Onsager's bound for 66 line charges in a round harmonic trap

66 classical line charges (or point vortices) move in a plane: 6 of kind A (charge q = 1, stiffness s = 1), 20 of kind B (charge q = 1, stiffness s = 4) and 40 of kind C (charge q = 1, stiffness s = 8). A pair at distance r has the energy −qq′ ln r, and the trap gives each particle qsρ²/2, where ρ is its distance from the centre. A charge 4 of the same sign is fixed at the centre. Enclose the lowest energy E₀.

Bounds are rounded outwards (lower ones down, upper ones up). Percentage gaps come from the printed bounds.

Onsager's idea is to smear each charge over a disc of radius a. By Newton's theorem that can only lower the repulsions, and it adds the self-energy q²(1/8 − ½ ln a). The result is a charged fluid, whose energy is convex in its density, so it can't lie below the fluid's equilibrium.

The fluid. A layer that encloses the charge y balances at ρ² = y/s, and adds (y/2)(1 − ln(y/s)) per unit charge, whose integral is y²(3/8 − ¼ ln(y/s)). Stiffer kinds lie inside, with empty gaps between them.
kind | y | ρ | energy
C | 4 to 44 | 0.707 to 2.345 | −107.871
B | 44 to 64 | 3.317 to 4 | −868.550
A | 64 to 70 | 8 to 8.367 | −644.210
The total is −1620.631.

Smearing also raises a particle's trap energy by (1/4)qsa². The two costs are least at a² = q/s, when the disc has the fluid's density, and then total q²(3/8 − ½ ln a). The table uses the unrounded a.
kind | a | cost each | cost in all
A | 1 | 0.375 | 2.250
B | 0.5 | 0.72157 | 14.431
C | 0.3536 | 0.89486 | 35.794
Subtracting 52.475 gives E₀ ≥ −1673.11.

The best of 300 numerical descents gives −1673.11 ≤ E₀ ≤ −1668.95. Its particles lie at these ρ:
kind | fluid | crystal | 2a | median distance to the nearest particle of any kind
A | 8.00–8.37 | 6 at 8.15 | 2.00 | 4.51
B | 3.32–4.00 | 20 at 3.65–3.66 | 1.00 | 1.14
C | 0.71–2.35 | 8 at 0.97–1.01, 13 at 1.45–1.56, 19 at 1.98–2.07 | 0.71 | 0.59

Overlapping discs account for 1.2% of the gap (uncertified, from unrounded values): 53 CC pairs within 0.71, the closest at 0.58. The rest is the smeared crystal's energy above the fluid's. Relative to Σq² = 66, the gap is 6.3%. Other shapes, each at its best size, do no better:
smearing | lower bound | gap
hollow rings | −1676.30 | 11%
Gaussian clouds | −1674.39 | 8.2%
discs of one radius, 0.403 | −1675.36 | 9.7%